Handy–Bessis bounds for the potential −0.15x⁴ + 2.4x³ + 2.4x on 0 < x < 3

A particle is held in 0 < x < 3 by hard walls, where ψ = 0. It has H = ½p² + V, with V = −0.15x⁴ + 2.4x³ + 2.4x and ħ = m = 1. Bound the lowest level, E₀.

Bounds, including derived ones, are rounded outwards (lower ones down, upper ones up). Widths and widening factors come from the printed numbers.

The lowest state has no node, so μₜ = ∫xᵗψ dx are the moments of a positive measure. For a test function h, (H − E)h = R with
  R = −0.5h″ + (−0.15x⁴ + 2.4x³ + 2.4x − E)h.
At E = E₀, ∫Rψ dx = −σ₋h(0) − σ₊h(3), where σ₋ = 0.5|ψ′| at x = 0 and σ₊ = 0.5|ψ′| at x = 3. Taking h = xᵗ gives
  −0.15μₜ₊₄ + 2.4μₜ₊₃ + 2.4μₜ₊₁ − Eμₜ − 0.5t(t − 1)μₜ₋₂ + σ₋δₜ₀ + σ₊·3ᵗ = 0
With μ₀ = 1, in terms of E, μ₁, μ₂, μ₃, μ₄ and μ₅,
  σ₊ = (20Eμ₁ − 48μ₂ − 48μ₄ + 3μ₅)/60
  σ₋ = (60E − 144μ₁ − 20Eμ₁ + 48μ₂ − 144μ₃ + 57μ₄ − 3μ₅)/60
  μ₆ = (−20 + 60Eμ₁ − 144μ₂ − 20Eμ₂ + 48μ₃ − 144μ₄ + 57μ₅)/3
  μ₇ = (−320 − 60μ₁ + 1140Eμ₁ − 2736μ₂ − 320Eμ₂ + 768μ₃ − 20Eμ₃ − 2688μ₄ + 939μ₅)/3

Their Hankel matrix must be positive, also when weighted by 3x − x². For instance,
  μ₄μ₆ − μ₅² = (−20μ₄ + 60Eμ₁μ₄ − 144μ₂μ₄ − 20Eμ₂μ₄ + 48μ₃μ₄ − 144μ₄² + 57μ₄μ₅ − 3μ₅²)/3 ≥ 0
Where that fails, some h has R > 0 and is not negative at a wall, which the integral above forbids at E₀. At E = 3.7,
  h = x⁴ + 20x³ − 70x² + 60x + 1
  h″ = 12x² + 120x − 140
  R = −0.15x⁸ − 0.6x⁷ + 58.5x⁶ − 174.6x⁵ + 188.15x⁴ − 239.6x³ + 397x² − 279.6x + 66.3
R is positive for 0 < x < 3, with minimum 2.8 at x ≈ 0.541. As h > 0 too, the local energy E + R/h exceeds E, and E₀ > 3.7 (Barta).
At E = 4.76,
  h = −x⁸ + 9x⁷ − 30x⁶ + 42x⁵ − 11.9x⁴ − 19.5x³ − 1.6x² + 16.84x + 0.01
  h″ = −56x⁶ + 378x⁵ − 900x⁴ + 840x³ − 142.8x² − 117x − 3.2
  R = 0.15x¹² − 3.75x¹¹ + 26.1x¹⁰ − 80.7x⁹ + 128.945x⁸ − 140.475x⁷ + 225.04x⁶ − 423.846x⁵ + 500.2585x⁴ − 330.996x³ + 119.432x² − 21.6344x + 1.5524
R is positive for 0 < x < 3, with minimum 0.011 at x ≈ 0.612. Also h > 0, so E₀ > 4.76.
At E = 5,
  h = −x⁶ + 10x⁵ − 31x⁴ + 36x³ − 6.2x² − 10.155x + 0.002
  h″ = −30x⁴ + 200x³ − 372x² + 216x − 12.4
  R = 0.15x¹⁰ − 3.9x⁹ + 28.65x⁸ − 82.2x⁷ + 116.33x⁶ − 137.75675x⁵ + 232.0277x⁴ − 294.8752x³ + 192.628x² − 57.2202x + 6.19
R is positive for 0 < x < 3, with minimum 0.0021 at x ≈ 0.953. Here h(0) = 0.002 and h(3) = 75.737, and h changes sign at x ≈ 1.97×10⁻⁴ and 1.52. Kept only where h < 0, so that hR < 0, the test function is a trial state of energy below E, so E₀ < 5.
At E = 4.82,
  h = x⁸ − 8.7x⁷ + 28.2x⁶ − 37.5x⁵ + 5.9x⁴ + 24.2x³ − 0.68x² − 16.143x + 0.0004
  h″ = 56x⁶ − 365.4x⁵ + 846x⁴ − 750x³ + 70.8x² + 145.2x − 1.36
  R = −0.15x¹² + 3.705x¹¹ − 25.11x¹⁰ + 75.705x⁹ − 116.585x⁸ + 120.144x⁷ − 195.742x⁶ + 378.39945x⁵ − 432.10126x⁴ + 256.72496x³ − 70.8656x² + 5.21022x + 0.678072
R is positive for 0 < x < 3, with minimum 0.0019 at x ≈ 0.415. Here h(0) = 0.0004 and h(3) = 56.1514, and h changes sign at x ≈ 2.48×10⁻⁵ and 1.84, so E₀ < 4.82.
The table has the best bounds found as more moments are used, each with an exactly checked h. Diagonalization guides the search for E. The interval's width is relative to the first excitation energy, E₁ − E₀ ≈ 6.12.

moments up to | matrix size | E₀ | width | seconds
x⁴ | 3 | ≥ −0.1 | — | 0.02
x⁶ | 4 | ≥ 2.0 | — | 0.02
x⁸ | 5 | [4.0, 18.6] | 2.4 | 0.05
x¹⁰ | 6 | [4.57, 4.95] | 0.062 | 0.04
x¹² | 7 | [4.770, 4.813] | 0.0070 | 0.05
x¹⁴ | 8 | [4.7889, 4.799] | 0.0017 | 0.08
x¹⁶ | 9 | [4.7911, 4.7935] | 3.9×10⁻⁴ | 0.1
x²⁰ | 11 | [4.792434, 4.792477] | 7.0×10⁻⁶ | 0.2
x²⁴ | 13 | [4.79245608, 4.79245634] | 4.2×10⁻⁸ | 0.2

With moments up to x¹⁰: leaving out the matrix weighted by 3x − x² widens the interval to [4.0, 5.08], by a factor of 2.8. Leaving out the sign of σ₋ and σ₊ widens the interval to [4.52, 4.95], by a factor of 1.13.

E₀ is concave in the coefficient of x⁴ in V, with slope ⟨x⁴⟩. The same method gives E₀ ≥ 4.771349 at −0.2 and E₀ ≥ 4.8131731 at −0.1. The chords to E₀ ≤ 4.79245634 at −0.15 put ⟨x⁴⟩ in [0.4143, 0.4222], and diagonalization gives 0.4182.

Let E* be the lowest level for V = −0.15x⁴ + 2.4x³ + 1.2x. With test functions h,
  R = −0.5h″ + (−0.15x⁴ + 2.4x³ + 1.2x − E)h
  −0.15μₜ₊₄ + 2.4μₜ₊₃ + 1.2μₜ₊₁ − Eμₜ − 0.5t(t − 1)μₜ₋₂ + σ₋δₜ₀ + σ₊·3ᵗ = 0
  σ₊ = (20Eμ₁ − 24μ₂ − 48μ₄ + 3μ₅)/60
  σ₋ = (60E − 72μ₁ − 20Eμ₁ + 24μ₂ − 144μ₃ + 57μ₄ − 3μ₅)/60
  μ₆ = (−20 + 60Eμ₁ − 72μ₂ − 20Eμ₂ + 24μ₃ − 144μ₄ + 57μ₅)/3
At E = 3.6,
  h = x⁶ − 40x⁵ + 200x⁴ − 283x³ − 4x² + 181x + 0.06
  h″ = 30x⁴ − 800x³ + 2400x² − 1698x − 8
  R = −0.15x¹⁰ + 8.4x⁹ − 126x⁸ + 523.65x⁷ − 730.2x⁶ + 347.25x⁵ − 640.209x⁴ + 1414.144x³ − 968.4x² + 197.472x + 3.784
R is positive for 0 < x < 3, with minimum 0.14 at x ≈ 0.519. Also h > 0, so E* > 3.6.
At E = 4.3,
  h = −x⁶ + 100x⁵ − 440x⁴ + 600x³ − 100x² − 214x + 0.6
  h″ = −30x⁴ + 2000x³ − 5280x² + 3600x − 200
  R = 0.15x¹⁰ − 17.4x⁹ + 306x⁸ − 1147.2x⁷ + 1579.3x⁶ − 1165.9x⁵ + 2113.31x⁴ − 3698.56x³ + 2813.2x² − 879.08x + 97.42
R is positive for 0 < x < 3, with minimum 1.1 at x ≈ 0.975. Here h(0) = 0.6 and h(3) = 2589.6, and h changes sign at x ≈ 0.00280 and 1.50, so E* < 4.3.
Moments up to x²⁴ put E* in [3.98899360, 3.98899422], and E* − E₀ in [−0.80346274, −0.80346186].